Raising a lower bound a few operators at a time: 8 electrons in 7 orbitals of triazene with its N3–H6 bond stretched to 1.40 Å, with one electron added

Triazene (H₃N₃, SMILES NN=N, with its heavy atoms numbered from the left), with its N3–H6 bond stretched from 1.04 to 1.40 Å. Bond lengths in Å: N2–N3 1.22. We keep 8 electrons in 7 atom-centred combinations of RHF/cc-pVDZ orbitals, and freeze the other 16. They are 1 = sp(N2→N3), 2 = sp(N3→N2), 3 = sp(N3), 4 = p(N2), 5 = p(N3), 6 = sp(N3→H6), 7 = s(H6).

Let a_p and b_p remove an up and a down electron from orbital p, and E_pq = a_p†a_q + b_p†b_q. Then H = Σ h_pq E_pq + ½ Σ (pq|rs) (E_pq E_rs − δ_qr E_ps) is defined by these rounded integrals, with h_pq = h_qp and (pq|rs) = (qp|rs) = (rs|pq). Any others are set to zero. That can drop small repulsion integrals, apart from their mean field, which we add to h. With that and the rounding, this H is only a model of the active space. Energies are in millihartree.
h11 = −3991, h22 = −4711, h33 = −4273, h44 = −3237, h55 = −4173, h66 = −4361, h77 = −2690, h12 = −767, h13 = −88, h16 = −58, h17 = 5, h23 = −187, h26 = −72, h27 = −63, h36 = −143, h37 = −128, h45 = −199, h67 = −142
(11|11) = 1005, (11|22) = 631, (11|33) = 405, (11|44) = 738, (11|55) = 464, (11|66) = 460, (11|77) = 268, (22|22) = 987, (22|33) = 646, (22|44) = 462, (22|55) = 718, (22|66) = 738, (22|77) = 333, (33|33) = 781, (33|44) = 327, (33|55) = 637, (33|66) = 645, (33|77) = 320, (44|44) = 719, (44|55) = 378, (44|66) = 365, (44|77) = 236, (55|55) = 691, (55|66) = 656, (55|77) = 331, (66|66) = 812, (66|77) = 408, (77|77) = 691
(12|12) = 20, (13|13) = 15, (14|14) = 86, (15|15) = 4, (16|16) = 5, (23|23) = 43, (24|24) = 4, (25|25) = 79, (26|26) = 74, (35|35) = 92, (36|36) = 78, (37|37) = 4, (45|45) = 8, (56|56) = 48, (57|57) = 3, (67|67) = 12
(11|12) = 32, (11|13) = −71, (11|16) = −24, (11|17) = −13, (11|23) = 33, (11|26) = 8, (11|27) = 10, (11|36) = −24, (11|37) = 6, (11|45) = 7, (11|67) = −13, (22|12) = 32, (22|13) = −6, (22|16) = 3, (22|17) = −7, (22|23) = 43, (22|27) = 14, (22|36) = −17, (22|37) = 13, (22|45) = 12, (22|67) = −28, (33|12) = −14, (33|13) = 39, (33|16) = 17, (33|17) = −5, (33|23) = −13, (33|26) = −60, (33|27) = 13, (33|36) = −3, (33|37) = 17, (33|45) = −6, (33|67) = −24, (44|12) = 5, (44|13) = −48, (44|16) = −17, (44|17) = −8, (44|23) = 27, (44|26) = 8, (44|27) = 7, (44|36) = −19, (44|37) = 4, (44|45) = −5, (44|67) = −10, (55|12) = 5, (55|13) = 12, (55|16) = 10, (55|17) = −4, (55|23) = 23, (55|26) = −3, (55|27) = 10, (55|36) = 18, (55|37) = 10, (55|67) = −18, (66|13) = 17, (66|16) = 17, (66|17) = −3, (66|23) = −4, (66|26) = 24, (66|27) = 9, (66|36) = 63, (66|37) = 8, (66|67) = −11, (77|13) = 6, (77|16) = 10, (77|23) = −16, (77|26) = 19, (77|27) = −6, (77|36) = 48, (77|37) = −14, (77|67) = 13
(12|13) = −6, (12|23) = 8, (12|26) = 5, (12|36) = −8, (12|45) = 8, (13|16) = 4, (13|23) = −11, (13|26) = −10, (13|36) = 9, (14|15) = 10, (14|24) = 6, (14|25) = 25, (14|34) = −10, (14|35) = 13, (14|47) = −4, (14|56) = 4, (15|24) = 4, (15|25) = 6, (15|35) = 7, (15|56) = 3, (16|23) = −7, (16|36) = 9, (17|26) = 3, (23|26) = −14, (23|27) = 4, (23|36) = −38, (23|37) = 4, (23|45) = 4, (23|67) = −5, (24|25) = 10, (24|35) = 7, (24|56) = 3, (25|34) = −3, (25|35) = 48, (25|56) = 20, (26|27) = −6, (26|36) = 22, (26|37) = −6, (26|67) = 7, (27|36) = −5, (34|35) = −7, (34|56) = −3, (35|46) = −3, (35|56) = 26, (35|57) = 3, (36|37) = −8, (36|45) = −4, (36|67) = 8

Here we add one electron, and keep the same orbitals and geometry.

E₀ is the lowest energy of this finite-basis H for 9 electrons with total spin 1/2. ⟨H⟩ is linear in the moments γ_pq = ⟨E_pq⟩ and Γ(pq|rs) = ⟨E_pq E_rs⟩ − δ_qr γ_ps, the spin-free one- and two-electron reduced density matrices (RDMs). As H is real, we can take the state to be real, with γ_pq = γ_qp and Γ(pq|rs) = Γ(rs|pq) = Γ(qp|sr). Minimizing ⟨H⟩ over all values of the moments that meet a chosen set of necessary conditions is a semidefinite program, and gives a lower bound (the variational 2-RDM method, or bootstrap).

Our operators are the excitations E_pq, the triplet excitations M_pq = √6 b_p†a_q, the singlet pairs S_pq = b_q a_p + b_p a_q, the triplet pairs T_pq = √6 a_q a_p, the hole pairs S† and T†, and c_p = √2 a_p and c†. The square roots only clear fractions. Averaging a state over all directions of its spin leaves γ and Γ unchanged, so we always do so, for trial states too. Then γ and Γ determine the averages of our operators' products. Normal ordering gives
⟨E_pq†E_rs⟩ = δ_pr γ_qs + Γ(qp|rs)
⟨M_pq†M_rs⟩ = 3δ_pr γ_qs − Γ(qp|rs) − 2Γ(qs|rp)
⟨S_pq†S_rs⟩ = Γ(pr|qs) + Γ(ps|qr)
⟨T_pq†T_rs⟩ = Γ(pr|qs) − Γ(ps|qr)
For holes, add 2δ_pq w_rs + 2δ_rs w_pq − δ_ps w_rq − δ_rq w_ps to each Γ(pq|rs), where w = δ − γ.

The N-representability conditions that we impose are:
- Sum rules, two for the number of electrons and one for the total spin: Σ γ_pp = 9, Σ_r Γ(pq|rr) = 8γ_pq and Σ Γ(pq|qp) = −24.
- Box bounds: 0 ≤ γ_pp ≤ 2, 0 ≤ Γ(pp|qq) ≤ 4, and any other γ is within ±1 and Γ within ±2.
- ⟨A†A⟩ ≥ 0 for each single operator A above.
- The square O†O has ⟨O†O⟩ ≥ 0 for every real combination O of the operators in a chosen basis, so that their moment matrix ⟨A†B⟩ is positive semidefinite. It has a block for each type of operator, and the constant 1 counts as type E. Complete blocks give the P (S, T), Q (S†, T†) and G (E, M) conditions.

This H is small enough to diagonalize, so we do that first. To make a trial state, we take the main kets of the exact lowest state, and optimize and round their amplitudes. This trial state, which we don't normalize, gives an upper bound. In its kets, pq creates the singlet pair a_p†b_q† + a_q†b_p†, pp creates a_p†b_p†, and a lone p creates a_p†.
ψ = 50|12 33 55 67 4⟩ + 50|12 33 55 77 4⟩ + 48|11 33 55 67 4⟩ + 44|11 33 55 77 4⟩ + 42|22 33 55 77 4⟩ + 39|22 33 55 67 4⟩ − 38|12 33 44 67 5⟩ − 38|22 33 44 67 5⟩ − 35|22 33 44 77 5⟩ − 32|12 33 44 77 5⟩ − 30|11 33 44 67 5⟩ + 28|11 33 55 66 4⟩ + 27|12 33 55 66 4⟩ − 23|11 33 44 77 5⟩ − 23|12 33 44 66 5⟩ − 21|22 33 44 66 5⟩ + 20|22 33 55 66 4⟩ − 19|11 33 44 66 5⟩ + 5|16 33 55 77 4⟩ − 5|17 33 55 66 4⟩ − 4|11 55 66 77 4⟩ − 4|12 55 66 77 4⟩ + 4|17 33 44 66 5⟩ − 4|22 55 66 77 4⟩ − 4|26 33 44 77 5⟩ + 4|26 33 55 77 4⟩ + 4|27 33 44 66 5⟩ − 4|27 33 55 66 4⟩ − 3|11 37 55 66 4⟩ − 3|12 33 66 77 4⟩ + 3|12 37 44 66 5⟩ − 3|12 37 55 66 4⟩ + 3|12 44 66 77 5⟩ − 3|16 33 44 77 5⟩ + 3|22 37 44 66 5⟩ + 3|22 44 66 77 5⟩ + 2|11 23 44 67 5⟩ + 2|11 23 44 77 5⟩ + 2|11 27 33 55 4⟩ − 2|11 33 44 56 7⟩ − 2|11 33 66 77 4⟩ + 2|11 37 44 66 5⟩ + 2|11 44 66 77 5⟩ − 2|12 33 44 56 7⟩ + 2|14 33 55 67 2⟩ + 2|14 33 55 77 2⟩ − 2|17 22 33 55 4⟩ − 2|22 33 44 56 7⟩ − 2|22 33 66 77 4⟩ − 2|22 37 55 66 4⟩ − |11 22 55 67 4⟩ + |11 23 44 66 5⟩ + |11 24 55 67 3⟩ − |13 22 44 77 5⟩ + |15 22 44 67 3⟩ − |16 22 55 77 4⟩ + |17 22 55 66 4⟩ + |22 34 55 67 1⟩
Its energy is U ≈ −19865.882, and its correlation energy, counted from the determinant of its most occupied natural orbitals, is 56. The orbitals hold 1.00, 0.99, 1.99, 1.35, 1.64, 0.83 and 1.18 electrons, each rounded separately. By the gap we mean U minus the lower bound, and by a gain or loss a rise or fall of the lower bound. We also solve with complete blocks beforehand, and use that bound and E₀ to judge our progress and decide when to stop.

We start from 99 operators, and add 12 by a quick search that, after each solve, takes the candidate with the highest estimated gain per operator. That gives this basis:
Complete blocks: c, c†
Block E: 1, E11, E12, E16, E17, E21, E22, E26, E27, E31, E32, E33, E36, E44, E45, E54, E55, E61, E62, E66, E67, E71, E72, E76, E77
Block M: M11, M12, M16, M17, M21, M22, M23, M26, M27, M31, M33, M36, M37, M44, M45, M54, M55, M61, M62, M66, M67, M71, M72, M76, M77
Block S: S11, S12, S16, S17, S22, S26, S27, S33, S44, S45, S55, S66, S67, S77
Block S†: all but S14†, S15†, S24†, S25†, S34†, S35†, S37†, S46†, S47†, S56† and S57†
Block T: T12, T16, T17, T26, T27, T45, T67
Block T†: T12†, T13†, T16†, T17†, T23†, T26†, T27†, T45†, T67†
The bound is then −20012.6.

At each step we look for single operators or small groups that would rule out the current minimizer, and shortlist them, mainly by cheap estimates that use ψ. We try each candidate by solving again, and keep the one that raises the bound most per operator. Those that we show or work through are picked afterwards: the winner, and a sample that favours large gains and violations. Choices are made before rounding, and ties or very near ties are broken arbitrarily. Gains, losses and computed bounds follow from the rounded gaps, so a very small gain or loss shows as zero. Moments, matrix entries, weights and other diagnostics are each rounded from unrounded values, so they can disagree in the last digits, or show as zero when small. Numbers are computed in floating point unless they are called proved. Proved bounds are rounded outwards, and the windows between them come from the printed numbers, as do percentages. By the minimizer we mean the optimal moments, taken near their analytic centre if they aren't unique.

The dual solution is a certificate: it writes ⟨H⟩ as the bound plus nonnegative terms, such as weighted squares. A term's slack is its value in ψ, so the slacks add up to the gap and show where the bound, or ψ, falls short. In a tight certificate, an operator's square can therefore have a large weight only if the operator nearly annihilates ψ. A certificate's split into squares isn't unique, so squares that we quote in different places can come from different splits. If a square averages to −v at the minimizer, forcing it up to zero should raise the bound by about kv²/2, where k is its stiffness. A new operator often gains more than that, since it allows other squares too. One extra solve gives the stiffness of every square: 1/k = gᵀ(∇²Φ)⁻¹g, where g is the gradient of that average with respect to the independent moments, and Φ = −μ Σ log det is the interior-point solver's barrier, summed over the blocks and scalar inequalities, at the central path's point with μ = gap/200. These estimates can be a poor guide, so we leave them out at steps where box bounds account for much of the gap.

Step 1. The gap is 146.7. We try 23 candidates, and show 8.
(a) The minimizer has Γ(25|53) = −1.10 (0.00 in ψ; coefficient 96 in ⟨H⟩, counting every term with this moment) and Γ(24|53) = 0.92 (0.00 in ψ; coefficient 14 in ⟨H⟩). For A = M32, B = M54 and C = M55,
⟨A†A⟩ = 3γ22 − 2Γ(22|33) − Γ(23|32) = 0.07
⟨A†B⟩ = −Γ(23|54) − 2Γ(24|53) = −1.90, ⟨B†B⟩ = 3γ44 − 2Γ(44|55) − Γ(45|54) = 1.34
⟨A†C⟩ = −Γ(23|55) − 2Γ(25|53) = 2.19, ⟨B†C⟩ = 3γ45 − 3Γ(45|55) = 0.36, ⟨C†C⟩ = 3γ55 − 3Γ(55|55) = 1.71
So O = A + 0.6B − 0.6C has ⟨O†O⟩ = −4.0, against 0.76 in ψ.
Adding M32 would give the enlarged matrix the lowest eigenvalue −2.7, whose eigenvector's square has stiffness 25, which suggests a gain of 91. It gains 63.4.
(b) The minimizer has Γ(35|75) = −2 (0.00 in ψ; coefficient 6 in ⟨H⟩), Γ(33|77) = 2.44, Γ(37|73) = −1.23 and Γ(55|55) = 0.78. For O = S37 + S55,
⟨O†O⟩ = [Γ(33|77) + Γ(37|73)] + 2Γ(55|55) + 4Γ(35|75) = 1.21 + 1.56 − 8.00 = −5.23, against 3.8 in ψ.
Adding S37 would give eigenvalue −2.7 and stiffness 2.5, so we expect 9.1. It gains 11.2.
(c) The minimizer has γ33 = 1.95, γ55 = 1.35 and γ77 = 1.26. For O = S37† + S55†,
⟨O†O⟩ = [2 − γ33 − γ77 + Γ(33|77) + Γ(37|73)] + [4 − 4γ55 + 2Γ(55|55)] + 4Γ(35|75) = 0.00 + 0.16 − 8.00 = −7.84, against less than 0.01 in ψ.
Adding S37† would give eigenvalue −3.9 and stiffness 10, so we expect 76. It gains 15.5.
Gains from other candidates: E25 and E35 → 45.2; E25, E35 and E57 → 57.2; M13 → 57.4; M35 and M57 → 11.2; M35, M57 and M75 → 27.5.
We keep M32, which moves an electron from sp(N3→N2) to sp(N3) and flips its spin. Since M32 puts an electron into the nearly full sp(N3), it nearly annihilates ψ, and its square averages to only 0.013 there. The new certificate has M32 in the square of M32 + 0.63 M36 + 0.51 M22 − 0.43 M55 + …, with weight 50, and its cross terms with M32 supply 86 of the coefficient 96 of Γ(25|53) in ⟨H⟩.

Step 2. The gap is 83.3. We try 21 candidates, and show 8.
(a) The minimizer has Γ(35|75) = −2 (0.00 in ψ; coefficient 6 in ⟨H⟩), γ55 = 1.50, γ77 = 1.24, Γ(33|55) = 2.88, Γ(35|53) = −1.45, Γ(55|77) = 1.88 and Γ(57|75) = −0.86. For O = M35 − 0.9 M57,
⟨O†O⟩ = [3γ55 − 2Γ(33|55) − Γ(35|53)] + 0.81[3γ77 − 2Γ(55|77) − Γ(57|75)] + 5.4Γ(35|75) = 0.19 + 0.66 − 10.80 = −9.95, against 0.5 in ψ.
Adding M35 and M57 gains 11.2, though neither helps alone.
(b) The minimizer has Γ(37|44) = 1.98 (−0.03 in ψ; coefficient 8 in ⟨H⟩), Γ(37|55) = −2 (−0.03 in ψ; coefficient 20 in ⟨H⟩), γ33 = 1.93, γ44 = 1.36, Γ(37|73) = −1.17, Γ(44|44) = 0.74, Γ(44|55) = 1.82 and Γ(55|55) = 1.05. For O = E73 − 0.8 E44 + 0.7 E55,
⟨O†O⟩ = [γ33 + Γ(37|73)] + 0.64[γ44 + Γ(44|44)] + 0.49[γ55 + Γ(55|55)] − 1.6Γ(37|44) + 1.4Γ(37|55) − 1.12Γ(44|55) = 0.76 + 1.34 + 1.25 − 3.17 − 2.80 − 2.04 = −4.66, against 1.3 in ψ.
Adding E73 gains 21.3.
(c) The minimizer has Γ(33|77) = 2.37. For O = S37† + S55†,
⟨O†O⟩ = [2 − γ33 − γ77 + Γ(33|77) + Γ(37|73)] + [4 − 4γ55 + 2Γ(55|55)] + 4Γ(35|75) = 0.03 + 0.10 − 8.00 = −7.87, against less than 0.01 in ψ.
Adding S37† gains 15.3.
Gains from other candidates: E37 → 20.2; M13 → 11.4; M35, M57 and M75 → 26.7; M63 → 4.0; T35† and T57† → 16.6.
We keep E73, which moves an electron from sp(N3) to s(H6).

Step 3. The gap is 62.0. We try 20 candidates, and show 8.
Terms with most slack, taking at most one from each block: 6.0(2 + Γ(35|75)) has 12; the square of M32 + 0.83 M22 + 0.83 M36 + 0.5 M12 + … with weight 36 has 10; the square of E11 + 0.66 E44 + 0.44 E21 − 2.4 + … with weight 336 has 7.
(a) The minimizer has Γ(35|75) = −2 (0.00 in ψ; coefficient 6 in ⟨H⟩), Γ(33|77) = 2.38, Γ(37|73) = −1.17 and Γ(55|55) = 1.08. For O = S37 + 0.9 S55,
⟨O†O⟩ = [Γ(33|77) + Γ(37|73)] + 1.62Γ(55|55) + 3.6Γ(35|75) = 1.21 + 1.75 − 7.20 = −4.24, against 3.3 in ψ.
Adding S37 would give eigenvalue −2.5 and stiffness 0.91, so we expect 2.8. It gains 8.5.
(b) The minimizer has γ33 = 1.94, γ55 = 1.52 and γ77 = 1.23. For O = S37† + S55†,
⟨O†O⟩ = [2 − γ33 − γ77 + Γ(33|77) + Γ(37|73)] + [4 − 4γ55 + 2Γ(55|55)] + 4Γ(35|75) = 0.04 + 0.08 − 8.00 = −7.88, against less than 0.01 in ψ.
Adding S37† would give eigenvalue −4.0 and stiffness 23, so we expect 184, except that a gain can't exceed the gap. It gains 12.7.
(c) The minimizer has Γ(25|43) = 0.18 (0.01 in ψ; coefficient −6 in ⟨H⟩) and Γ(14|43) = 0.10 (−0.01 in ψ; coefficient −20 in ⟨H⟩). For A = M54, B = M13, C = M23 and D = M44,
⟨A†A⟩ = 3γ44 − 2Γ(44|55) − Γ(45|54) = 1.18
⟨A†B⟩ = −Γ(13|45) − 2Γ(15|43) = −0.14, ⟨B†B⟩ = 3γ33 − 2Γ(11|33) − Γ(13|31) = 2.90
⟨A†C⟩ = −Γ(23|45) − 2Γ(25|43) = −0.26, ⟨B†C⟩ = −2Γ(12|33) − Γ(13|32) = −2.87, ⟨C†C⟩ = 3γ33 − 2Γ(22|33) − Γ(23|32) = 2.94
⟨A†D⟩ = −3Γ(44|45) = −1.46, ⟨B†D⟩ = −Γ(13|44) − 2Γ(14|43) = −0.30, ⟨C†D⟩ = −Γ(23|44) − 2Γ(24|43) = −0.02, ⟨D†D⟩ = 3γ44 − 3Γ(44|44) = 1.86
So O = A + 0.9B + 0.9C + 0.8D has ⟨O†O⟩ = −1.1, against 0.14 in ψ.
Adding M13 would give eigenvalue −0.45 and stiffness 94, so we expect 10. It gains 10.2.
Gains from other candidates: E35 and E57 → 11.2; E37 → 2.9; M35 and M57 → 11.3; M53 and M75 → 8.9; T34†, T47† and T57† → 1.1.
We keep S37†, which puts a singlet pair into sp(N3) and s(H6). Since S37† puts an electron into the nearly full sp(N3), it nearly annihilates ψ, and its square averages to only 0.0060 there. The new certificate has S37† in the square of S26† + 0.99 S67† + 0.77 S77† − 0.6 S37† + …, with weight 17.

Step 4. The gap is 49.3. We try 19 candidates, and show 8.
Slack in each block or other part of the certificate, leaving out any that rounds to zero: single operators 0.1, E 12.3, M 24.7, S 4.2, S† 7.4, T† 0.6.
(a) The minimizer has Γ(25|43) = 0.18 (0.01 in ψ; coefficient −6 in ⟨H⟩) and Γ(14|43) = 0.10 (−0.01 in ψ; coefficient −20 in ⟨H⟩). For A = M54, B = M13, C = M23 and D = M44,
⟨A†A⟩ = 3γ44 − 2Γ(44|55) − Γ(45|54) = 1.18
⟨A†B⟩ = −Γ(13|45) − 2Γ(15|43) = −0.15, ⟨B†B⟩ = 3γ33 − 2Γ(11|33) − Γ(13|31) = 2.90
⟨A†C⟩ = −Γ(23|45) − 2Γ(25|43) = −0.27, ⟨B†C⟩ = −2Γ(12|33) − Γ(13|32) = −2.87, ⟨C†C⟩ = 3γ33 − 2Γ(22|33) − Γ(23|32) = 2.94
⟨A†D⟩ = −3Γ(44|45) = −1.46, ⟨B†D⟩ = −Γ(13|44) − 2Γ(14|43) = −0.29, ⟨C†D⟩ = −Γ(23|44) − 2Γ(24|43) = −0.02, ⟨D†D⟩ = 3γ44 − 3Γ(44|44) = 1.86
So O = A + 0.9B + 0.9C + 0.8D has ⟨O†O⟩ = −1.1, against 0.14 in ψ.
Adding M13 would give eigenvalue −0.45 and stiffness 98, so we expect 10. It gains 10.2.
(b) The minimizer has γ66 = 0.94 (0.83 in ψ) and γ77 = 1.24 (1.18 in ψ). For A = T36†, B = T17† and C = T27†,
⟨A†A⟩ = 6 − 3γ33 − 3γ66 + Γ(33|66) − Γ(36|63) = 0
⟨A†B⟩ = Γ(13|76) − Γ(16|73) = 0.13, ⟨B†B⟩ = 6 − 3γ11 − 3γ77 + Γ(11|77) − Γ(17|71) = 1.13
⟨A†C⟩ = Γ(23|76) − Γ(26|73) = −0.01, ⟨B†C⟩ = −3γ12 + Γ(12|77) − Γ(17|72) = −1.11, ⟨C†C⟩ = 6 − 3γ22 − 3γ77 + Γ(22|77) − Γ(27|72) = 1.16
So O = A − 0.6B − 0.6C has ⟨O†O⟩ = −0.12, against 0.010 in ψ.
Adding T36† would give eigenvalue −0.11 and stiffness 160, so we expect 1.0. It gains 2.7.
Gains from other candidates: E13 → 3.7; E37 → 2.8; E63 → 3.3; M73 → 0.9; S14, S24 and S34 → 1.8; S35†, S46† and S57† → 4.3.
We keep M13, which moves an electron from sp(N3) to sp(N2→N3) and flips its spin. The operator M13 + M23 puts an electron into the bonding combination of sp(N2→N3) and sp(N3→N2), φ1 + φ2 (where φ_p is orbital p), which already holds 1.98 electrons. So its square averages to only 0.12 in ψ, against 3.0 for M13 alone. The new certificate has M13 in the square of M13 + 0.94 M23 − 0.86 M22 + 0.85 M33 + …, with weight 18.

Step 5. The gap is 39.1. We try 18 candidates, and show 10.
The off-diagonal moments that lower the minimizer's energy most, relative to ψ, are γ45 = 0.51 (0.47 in ψ; coefficient −398 in ⟨H⟩), Γ(14|41) = −0.78 (−0.68 in ψ; coefficient 86 in ⟨H⟩), Γ(25|53) = −0.06 (0.00 in ψ; coefficient 96 in ⟨H⟩) and Γ(13|44) = 0.09 (0.03 in ψ; coefficient −96 in ⟨H⟩).
add | lowest eigenvector of the enlarged matrix | eigenvalue −v | eigenvector's square in ψ | k | kv²/2 | gain
E13 | 0.4 E32 + 0.4 E44 − 0.4 E31 − 0.1 E13 + … | −0.019 | 0.024 | 8800 | 1.6 | 3.9
E23 | 0.4 E31 − 0.4 E32 − 0.4 E44 − 0.1 E23 + … | −0.019 | 0.028 | 4400 | 0.8 | 3.4
E37 | 0.7 E37 − 0.5 E54 − 0.3 E44 + 0.3 E55 + … | −0.48 | 0.006 | 16 | 1.8 | 1.8
E41, E52, E53 | 0.7 E52 + 0.7 E41 + 0.2 E53 | −0.084 | 0.011 | 700 | 2.5 | 2.4
M63 | 0.4 M54 + 0.4 M32 − 0.3 M55 + 0.2 M63 + … | −0.077 | 0.075 | 370 | 1.1 | 2.8
M73 | 0.5 M32 + 0.3 M71 + 0.3 M13 − 0.1 M73 + … | −0.026 | 0.048 | 1300 | 0.4 | 0.9
S13 | 0.6 S12 − 0.5 S11 + 0.4 S45 + 0.09 S13 + … | −0.0081 | 0.023 | 6300 | 0.2 | 0.4
S14, S24, S34 | 0.8 S14 − 0.6 S24 − 0.1 S34 | −0.068 | 0.022 | 850 | 2.0 | 1.6
S35†, S46†, S57† | 0.8 S35† + 0.5 S57† − 0.4 S46† | −0.19 | 0.006 | 140 | 2.5 | 3.3
T34†, T47†, T57† | 0.7 T34† + 0.6 T57† + 0.4 T47† | −0.61 | 0.008 | 9.3 | 1.7 | 1.2
We keep E13, which moves an electron from sp(N3) to sp(N2→N3).

Step 6. The gap is 35.2. We try 17 candidates.
Terms with most slack: the square of M36 + M32 − 0.7 M31 + 0.7 M22 + … with weight 28 has 8; the square of E11 + 0.63 E44 + 0.44 E21 − 2.25 + … with weight 388 has 4.5; the square of S33† + 0.41 S13† + 0.31 S23† − 0.25 S26† + … with weight 84 has 3.0.
As a check, we then solve for each operator not yet in block E, with these gains: E14 → 0.0; E15 → 0.0; E23 → 1.1; E24 → 0.0; E25 → 0.0; E34 → 0.0; E35 → 0.0; E37 → 1.6; E41 → 0.0; E42 → 0.0; E43 → 0.0; E46 → 0.0; E47 → 0.0; E51 → 0.0; E52 → 0.0; E53 → 0.0; E56 → 0.0; E57 → 0.0; E63 → 2.5; E64 → 0.0; E65 → 0.0; E74 → 0.0; E75 → 0.0.
The same check in block S gives only gains that round to zero.
The best of these is also the best of our candidates. We keep E63, which moves an electron from sp(N3) to sp(N3→H6). The operator E63 + 1.2 E73 puts an electron into the bonding combination of sp(N3→H6) and s(H6), φ6 + 1.2φ7, which already holds 1.95 electrons. So its square averages to only 0.11 in ψ, against 1.2 for E63 alone.

Step 7. The gap is 32.7. We try 17 candidates, and show 6.
add | eigenvector | −v | in ψ | k | kv²/2 | gain
E37 | 0.6 E37 − 0.4 E54 − 0.4 E44 + 0.4 E55 + … | −0.055 | 0.0040 | 44 | 0.1 | 0.5
E41, E43, E52 | 0.7 E52 + 0.7 E41 − 0.2 E43 | −0.079 | 0.015 | 560 | 1.7 | 1.9
M63 | 0.4 M54 − 0.3 M55 + 0.3 M32 + 0.1 M63 + … | −0.052 | 0.047 | 520 | 0.7 | 2.0
M63, M73 | 0.5 M54 + 0.4 M73 + 0.4 M63 − 0.4 M55 + … | −0.12 | 0.056 | 39 | 0.3 | 3.1
S14, S24, S34 | 0.8 S14 − 0.6 S24 − 0.09 S34 | −0.052 | 0.019 | 720 | 1.0 | 1.0
S35†, S56†, S57† | 0.7 S35† + 0.6 S56† + 0.3 S57† | −0.082 | 0.011 | 370 | 1.2 | 1.7
We keep M63, which moves an electron from sp(N3) to sp(N3→H6) and flips its spin.

Step 8. The gap is 30.7. We try 16 candidates, and show 11.
(a) The minimizer has Γ(45|54) = −0.86 (−1.00 in ψ; coefficient 8 in ⟨H⟩) and Γ(34|56) = 0.06 (−0.01 in ψ; coefficient −6 in ⟨H⟩). For A = M54, B = M44, C = M73 and D = M63,
⟨A†A⟩ = 3γ44 − 2Γ(44|55) − Γ(45|54) = 1.125
⟨A†B⟩ = −3Γ(44|45) = −1.446, ⟨B†B⟩ = 3γ44 − 3Γ(44|44) = 1.910
⟨A†C⟩ = −2Γ(34|57) − Γ(37|54) = −0.043, ⟨B†C⟩ = −2Γ(34|47) − Γ(37|44) = −0.010, ⟨C†C⟩ = 3γ33 − 2Γ(33|77) − Γ(37|73) = 2.327
⟨A†D⟩ = −2Γ(34|56) − Γ(36|54) = −0.150, ⟨B†D⟩ = −2Γ(34|46) − Γ(36|44) = 0.097, ⟨C†D⟩ = −2Γ(33|67) − Γ(36|73) = −2.632, ⟨D†D⟩ = 3γ33 − 2Γ(33|66) − Γ(36|63) = 3.29
So O = A + 0.7B + 0.5C + 0.4D has ⟨O†O⟩ = −0.024, against 0.092 in ψ.
Adding M73 would give eigenvalue −0.066 and stiffness 62, so we expect 0.1. It gains 1.1.
(b) The minimizer has Γ(14|41) = −0.769 (−0.68 in ψ; coefficient 86 in ⟨H⟩), Γ(14|42) = −0.626 (−0.66 in ψ; coefficient 12 in ⟨H⟩), Γ(11|44) = 1.304, Γ(12|44) = 1.309, Γ(22|44) = 1.39 and Γ(24|42) = −0.62. For O = S14 − 0.8 S24,
⟨O†O⟩ = [Γ(11|44) + Γ(14|41)] + 0.64[Γ(22|44) + Γ(24|42)] − 1.6[Γ(12|44) + Γ(14|42)] = 0.535 + 0.493 − 1.093 = −0.065, against 0.029 in ψ.
Adding S14 and S24 would give eigenvalue −0.038 and stiffness 670, so we expect 0.5. They gain 0.4, though neither helps alone.
(c) The minimizer has γ66 = 0.90 (0.83 in ψ) and γ77 = 1.213 (1.181 in ψ). For A = T67† and B = T37†,
⟨A†A⟩ = 6 − 3γ66 − 3γ77 + Γ(66|77) − Γ(67|76) = 0.001
⟨A†B⟩ = −3γ36 + Γ(36|77) − Γ(37|76) = −0.029, ⟨B†B⟩ = 6 − 3γ33 − 3γ77 + Γ(33|77) − Γ(37|73) = 0.013
So O = A + 0.8B has ⟨O†O⟩ = −0.037, against 0.0030 in ψ.
Adding T37† would give eigenvalue −0.029 and stiffness 370, so we expect 0.2. It gains 0.7.
Gains from other candidates: E23 → 0.7; E37 → 0.4; E41, E42 and E52 → 0.9; E41, E43 and E52 → 1.3; S13 → 0.1; S23 → 0.1; S37 → 0.1; S35†, S56† and S57† → 1.3.
We keep M73, which moves an electron from sp(N3) to s(H6) and flips its spin. The operator M73 + 0.8 M63 puts an electron into the bonding combination of s(H6) and sp(N3→H6), φ7 + 0.8φ6, which already holds 1.95 electrons. So its square averages to only 0.22 in ψ, against 2.4 for M73 alone. The new certificate has M73 in the square of M31 − 0.59 M33 + 0.56 M21 − 0.34 M73 − 0.31 M63 + …, with weight 24, and its cross terms with M73 supply −10 of the coefficient −48 of Γ(33|67) in ⟨H⟩.

Step 9. The gap is 29.64. We try 32 candidates, and show 6.
Gains from some candidates: E37 → 0.64; E41, E42 and E53 → 0.64; E41, E52 and E53 → 1.23; E51 and E52 → 0.64; T34†, T47† and T57† → 0.19; T36† → 0.67.
A larger group can help where its members can't. So when progress is slow, we may also add many of a block's operators at once, and repeatedly drop those that the certificate needs least. Of the groups along the way that are small enough for one step (never over 14) and keep over 15% of the gain that the pruning starts with, we take the one that gains most per operator. Blocks that are hardly violated or lack fewer than four operators are left out. A dash means that the operators added gain too little to be worth pruning, or that pruning left no such group.
block | lowest eigenvalue if complete | missing operators | gain from all | group left by pruning | its gain | per operator
E | −0.13 | 22 | 7.62 | E23, E43, E51, E52 | 2.32 | 0.58
M | −0.14 | 20 | 1.43 | – | – | –
S | −0.11 | 14 | 1.56 | – | – | –
S† | −0.10 | 10 | 5.75 | S14†, S15†, S24†, S25†, S35†, S46†, S56†, S57† | 5.25 | 0.66
T† | −0.18 | 12 | 2.59 | T15†, T25†, T36†, T37† | 1.43 | 0.36
We keep T36†, which puts a triplet pair into sp(N3) and sp(N3→H6).

Step 10. The gap is 28.97. We try 31 candidates, and show 9.
Slack by part: single operators 0.1, E 6.4, M 14.8, S 1.9, S† 5.1, T† 0.7.
(a) The minimizer has γ66 = 0.89 (0.83 in ψ) and γ77 = 1.209 (1.181 in ψ). For A = T67† and B = T37†,
⟨A†A⟩ = 6 − 3γ66 − 3γ77 + Γ(66|77) − Γ(67|76) = 0.001
⟨A†B⟩ = −3γ36 + Γ(36|77) − Γ(37|76) = −0.022, ⟨B†B⟩ = 6 − 3γ33 − 3γ77 + Γ(33|77) − Γ(37|73) = 0.011
So O = A + 0.8B has ⟨O†O⟩ = −0.027, against 0.0030 in ψ.
Adding T37† would give eigenvalue −0.025 and stiffness 980, so we expect 0.31. It gains 0.65.
(b) The minimizer has Γ(33|55) = 3.10 (3.28 in ψ). For A = S35† and B = S25†,
⟨A†A⟩ = 2 − γ33 − γ55 + Γ(33|55) + Γ(35|53) = 0
⟨A†B⟩ = −γ23 + Γ(23|55) + Γ(25|53) = −0.039, ⟨B†B⟩ = 2 − γ22 − γ55 + Γ(22|55) + Γ(25|52) = 0.13
So O = A + 0.3B has ⟨O†O⟩ = −0.012, against 0.018 in ψ.
Adding S25† and S35† would give eigenvalue −0.011 and stiffness 2700, so we expect 0.16. They gain 0.33, though neither helps alone.
Gains from other candidates: E37 → 0.40; E41 and E42 → 0.63; E41, E43 and E52 → 1.39; E41 and E52 → 0.90; E51 and E52 → 0.81; S14 and S24 → 0.52; S35†, S56† and S57† → 0.77.
We keep T37†, which puts a triplet pair into sp(N3) and s(H6). The new certificate has T37† in the square of T67† + 0.33 T37† − 0.29 T16† − 0.27 T36† + …, with weight 63, and its cross terms with T37† supply −11 of the coefficient −48 of Γ(33|67) in ⟨H⟩.

Step 11. The gap is 28.32. We try 30 candidates, and show 7.
Off the diagonal, the energy is lowered most by γ45 = 0.499 (0.471 in ψ; coefficient −398 in ⟨H⟩), Γ(14|41) = −0.77 (−0.68 in ψ; coefficient 86 in ⟨H⟩), Γ(25|53) = −0.05 (0.00 in ψ; coefficient 96 in ⟨H⟩) and Γ(26|62) = −0.47 (−0.40 in ψ; coefficient 74 in ⟨H⟩).
Gains from some candidates: E41 and E42 → 0.68; E41, E43 and E52 → 1.43; E41 and E52 → 0.94; M42, M51 and M52 → 0.07; S14 and S24 → 0.58; S37 → 0.14; T24† and T35† → 0.17.
We again try pruning whole blocks.
block | lowest eigenvalue if complete | missing operators | gain from all | group left by pruning | its gain | per operator
E | −0.14 | 22 | 7.43 | E43, E51, E52 | 1.84 | 0.61
M | −0.072 | 20 | 1.16 | – | – | –
S | −0.13 | 14 | 1.61 | S14, S24 | 0.58 | 0.29
S† | −0.071 | 10 | 5.90 | S14†, S15†, S24†, S25†, S35†, S46†, S56† | 5.07 | 0.72
T† | −0.074 | 10 | 1.27 | T14†, T15†, T24†, T25†, T34†, T35†, T46†, T47†, T56†, T57† | 1.27 | 0.13
We keep S14†, S15†, S24†, S25†, S35†, S46† and S56†.

Step 12. The gap is 23.25. We try 33 candidates, and show 13.
Terms with most slack: the square of M11 − 0.71 M12 − 0.55 M31 + 0.37 M32 + … with weight 58 has 3.9; the square of E11 + 0.57 E44 + 0.43 E21 − 1.95 + … with weight 414 has 2.6; the square of S33† + 0.65 S23† + 0.39 S55† + 0.38 S44† + … with weight 81 has 1.6.
(a) The minimizer has Γ(12|54) = 0.58 (0.52 in ψ; coefficient 16 in ⟨H⟩) and Γ(14|52) = −0.281 (−0.253 in ψ; coefficient 50 in ⟨H⟩). For A = T15† and B = T24†,
⟨A†A⟩ = 6 − 3γ11 − 3γ55 + Γ(11|55) − Γ(15|51) = 0.674
⟨A†B⟩ = Γ(12|54) − Γ(14|52) = 0.859, ⟨B†B⟩ = 6 − 3γ22 − 3γ44 + Γ(22|44) − Γ(24|42) = 1.00
So O = A − 0.8B has ⟨O†O⟩ = −0.060, against 0.013 in ψ.
Adding T15† and T24† would give eigenvalue −0.037 and stiffness 610, so we expect 0.42. They gain 0.45, though neither helps alone.
(b) The minimizer has Γ(37|44) = 0.002 (−0.030 in ψ; coefficient 8 in ⟨H⟩) and Γ(37|54) = −0.032 (−0.011 in ψ; coefficient 0 in ⟨H⟩). For A = E37, B = E45, C = E44 and D = E55,
⟨A†A⟩ = γ77 + Γ(37|73) = 0.021
⟨A†B⟩ = Γ(37|54) = −0.032, ⟨B†B⟩ = γ55 + Γ(45|54) = 0.686
⟨A†C⟩ = Γ(37|44) = 0.002, ⟨B†C⟩ = γ45 + Γ(44|45) = 0.972, ⟨C†C⟩ = γ44 + Γ(44|44) = 2.058
⟨A†D⟩ = Γ(37|55) = −0.029, ⟨B†D⟩ = Γ(45|55) = 0.475, ⟨C†D⟩ = Γ(44|55) = 1.927, ⟨D†D⟩ = γ55 + Γ(55|55) = 2.81
So O = A + 0.7B − 0.6C + 0.3D has ⟨O†O⟩ = −0.024, against 0.023 in ψ.
Adding E37 would give eigenvalue −0.036 and stiffness 79, so we expect 0.05. It gains 0.43.
(c) The minimizer has Γ(14|52) = −0.281 (−0.253 in ψ; coefficient 50 in ⟨H⟩), Γ(14|41) = −0.74 (−0.68 in ψ; coefficient 86 in ⟨H⟩), γ11 = 1.01, γ22 = 0.99 and Γ(25|52) = −0.79. For O = E52 + 0.9 E41,
⟨O†O⟩ = [γ22 + Γ(25|52)] + 0.81[γ11 + Γ(14|41)] + 1.8Γ(14|52) = 0.200 + 0.219 − 0.506 = −0.087, against 0.0073 in ψ.
Adding E41 and E52 would give eigenvalue −0.046 and stiffness 1000, so we expect 1.1. They gain 1.22, though neither helps alone.
Gains from other candidates: E23 → 0.42; E41 and E42 → 0.49; E41, E42 and E51 → 0.49; S13 → 0.05; S14 and S24 → 0.45; S15 and S25 → 0.06; S34† → 0.10; S47† → 0.16; S57† → 0.45; T15† and T35† → 0.06.
We keep E41 and E52. To see why E52 and E41 go together, note that E52|22 33 44 67 5⟩ = E41|12 33 55 67 4⟩. These kets have amplitudes −38 and 50 in ψ, so they cancel in E52 + 0.76 E41. Its square averages to 0.0022 in ψ, against 0.20 for E52 alone. The new certificate has E41 in the square of E52 + 0.86 E41, with weight 34.

Step 13. The gap is 22.03. We try 48 candidates, and show 7.
(a) The minimizer has Γ(14|41) = −0.72 (−0.68 in ψ; coefficient 86 in ⟨H⟩) and Γ(25|43) = 0.07 (0.01 in ψ; coefficient −6 in ⟨H⟩). For A = E52, B = E41 and C = E43,
⟨A†A⟩ = γ22 + Γ(25|52) = 0.214
⟨A†B⟩ = Γ(14|52) = −0.249, ⟨B†B⟩ = γ11 + Γ(14|41) = 0.289
⟨A†C⟩ = Γ(25|43) = 0.068, ⟨B†C⟩ = γ13 + Γ(14|43) = 0.046, ⟨C†C⟩ = γ33 + Γ(34|43) = 0.64
So O = A + 0.9B − 0.2C has ⟨O†O⟩ = −0.018, against 0.026 in ψ.
Adding E43 would give eigenvalue −0.010 and stiffness 10000, so we expect 0.50. It gains 0.54.
(b) The minimizer has Γ(37|44) = 0.01 (−0.03 in ψ; coefficient 8 in ⟨H⟩) and Γ(37|54) = −0.030 (−0.011 in ψ; coefficient 0 in ⟨H⟩). For A = E37, B = E45, C = E44 and D = E55,
⟨A†A⟩ = γ77 + Γ(37|73) = 0.021
⟨A†B⟩ = Γ(37|54) = −0.030, ⟨B†B⟩ = γ55 + Γ(45|54) = 0.680
⟨A†C⟩ = Γ(37|44) = 0.007, ⟨B†C⟩ = γ45 + Γ(44|45) = 0.968, ⟨C†C⟩ = γ44 + Γ(44|44) = 2.060
⟨A†D⟩ = Γ(37|55) = −0.034, ⟨B†D⟩ = Γ(45|55) = 0.474, ⟨C†D⟩ = Γ(44|55) = 1.932, ⟨D†D⟩ = γ55 + Γ(55|55) = 2.83
So O = A + 0.7B − 0.6C + 0.3D has ⟨O†O⟩ = −0.030, against 0.023 in ψ.
Adding E37 would give eigenvalue −0.038 and stiffness 80, so we expect 0.06. It gains 0.37.
Gains from other candidates: E46 → 0.06; E53 → 0.57; E56 → 0.09; S37 → 0.16; S57† → 0.61.
We keep S57†, which puts a singlet pair into p(N3) and s(H6). The operator S57† + 0.8 S56† puts an electron into the bonding combination of s(H6) and sp(N3→H6), φ7 + 0.8φ6, which already holds 1.95 electrons. So its square averages to only 0.019 in ψ, against 0.17 for S57† alone. The new certificate has S57† in the square of S56† + 0.68 S35† + 0.52 S25† + 0.24 S57† + …, with weight 42, and its cross terms with S57† supply 14 of the coefficient 20 of Γ(37|55) in ⟨H⟩.

Step 14. The gap is 21.42. We try 31 candidates, and show 9.
add | eigenvector | −v | in ψ | k | kv²/2 | gain
E23 | 0.4 E13 + 0.4 E23 − 0.4 E22 − 0.3 E45 + … | −0.0053 | 0.0078 | 3500 | 0.05 | 0.53
E43 | 0.8 E52 + 0.6 E41 − 0.1 E43 | −0.011 | 0.0094 | 11000 | 0.67 | 0.61
E43, E51, E56 | 0.8 E52 − 0.5 E51 + 0.3 E41 − 0.2 E43 + … | −0.026 | 0.016 | 1800 | 0.61 | 0.99
E46 | 0.8 E52 + 0.7 E41 − 0.06 E46 | −0.0010 | 0.0038 | 18000 | 0.01 | 0.03
E53 | 0.7 E52 + 0.6 E41 + 0.2 E53 | −0.011 | 0.0088 | 9800 | 0.59 | 0.66
S36 | 0.7 S67 − 0.5 S66 − 0.4 S77 + 0.03 S36 + … | −0.00079 | 0.0059 | 8000 | <0.01 | 0.02
S37 | 0.7 S67 − 0.5 S66 − 0.5 S77 + 0.06 S37 + … | −0.0041 | 0.0055 | 9800 | 0.08 | 0.16
S34† | 0.7 S34† − 0.4 S14† − 0.3 S56† − 0.3 S24† + … | −0.019 | 0.014 | 670 | 0.12 | 0.31
S47† | 0.5 S56† + 0.5 S57† + 0.5 S47† + 0.3 S46† + … | −0.016 | 0.0040 | 1300 | 0.17 | 0.22
We keep E53, which moves an electron from sp(N3) to p(N3).

Step 15. The gap is 20.76. We try 46 candidates.
Off the diagonal, the energy is lowered most by γ45 = 0.490 (0.471 in ψ; coefficient −398 in ⟨H⟩), Γ(26|62) = −0.45 (−0.40 in ψ; coefficient 74 in ⟨H⟩), Γ(25|53) = −0.03 (0.00 in ψ; coefficient 96 in ⟨H⟩) and γ37 = −0.007 (−0.020 in ψ; coefficient −256 in ⟨H⟩).
As a check, we then solve for each operator not yet in block E, with these gains: E14 → 0.00; E15 → 0.02; E23 → 0.51; E24 → 0.00; E25 → 0.00; E34 → 0.14; E35 → 0.23; E37 → 0.29; E42 → 0.00; E43 → 0.00; E46 → 0.06; E47 → 0.00; E51 → 0.20; E56 → 0.10; E57 → 0.00; E64 → 0.00; E65 → 0.02; E74 → 0.00; E75 → 0.04.
And for each not yet in block S: S13 → 0.03; S14 → 0.00; S15 → 0.00; S23 → 0.01; S24 → 0.00; S25 → 0.00; S34 → 0.00; S35 → 0.00; S36 → 0.03; S37 → 0.15; S46 → 0.00; S47 → 0.00; S56 → 0.00; S57 → 0.00.
And for each not yet in block S†: S34† → 0.26; S47† → 0.22.
The best of these is also the best of our candidates. We keep E23, which moves an electron from sp(N3) to sp(N3→N2). The operator E23 + E13 puts an electron into the bonding combination of sp(N3→N2) and sp(N2→N3), φ2 + φ1, which already holds 1.98 electrons. So its square averages to only 0.040 in ψ, against 1.0 for E23 alone. The new certificate has E23 in the square of E22 + 0.93 E11 − 0.33 E13 − 0.3 E23 − 1.46 + …, with weight 158.

With 22 operators added, the bound is −19886.13 and the gap is 20.25. We stop here to keep the program small.

To judge what completing one block would gain, we can add up kv²/2 over the negative eigenvectors that it would have at the last minimizer:
block | lowest eigenvalue | Σ kv²/2 | gain
E | −0.057 | 0.61 | 2.15
M | −0.049 | 0.46 | 1.11
S | −0.057 | 0.46 | 0.71
S† | −0.023 | 0.24 | 0.54
T | 0.0022 | 0 | 0.00
T† | −0.050 | 0.42 | 1.16
Completing every block, which gives all of P, Q and G, would leave a gap of 16.16. Adding the T1 and T2 conditions as well, ⟨O†O + OO†⟩ ≥ 0 for every cubic O, would leave 6.14.

To see which of the first 14 choices still matter, we take each out of the final basis in turn:
operators | gain when added | loss if removed now
M32 | 63.4 | 1.92
E73 | 21.3 | 0.59
S37† | 12.7 | 12.3
M13 | 10.2 | 2.13
E13 | 3.9 | 0.97
E63 | 2.5 | 0.36
M63 | 2.0 | 0.44
M73 | 1.1 | 0.39
T36† | 0.67 | 0.74
T37† | 0.65 | 0.40
S14†, S15†, S24†, S25†, S35†, S46†, S56† | 5.07 | 6.19
E41, E52 | 1.22 | 2.03
S57† | 0.61 | 0.71
E53 | 0.66 | 0.64

The sum-of-squares certificate for the conditions that we chose, rounded to rational numbers and verified in exact arithmetic, proves E₀ ≥ −19886.13. These are some of its main squares:
weight | operator | slack
521 | E11 + 0.43 E44 + 0.38 E21 − 1.73 + … | 1.5
275 | E22 + 0.44 E12 − 0.42 E21 − 0.46 + … | 0.7
115 | E77 − 0.57 E76 + 0.43 E67 − 1.43 + … | 0.6
103 | M22 − 0.43 M21 + 0.37 M11 + 0.28 M12 + … | 0.9
82 | M11 − 0.64 M12 + 0.5 M21 + 0.11 M77 + … | 0.8
24 | M54 + 0.74 M44 + 0.43 M21 + 0.42 M12 + … | 1.3

With the trial state, we have proved −19886.13 ≤ E₀ ≤ −19865.88, a window of 20.25, or 36% of ψ's correlation energy. Our earlier diagonalization gave E₀ ≈ −19869.97, so the lower bound is off by 16.16 and the upper by 4.09.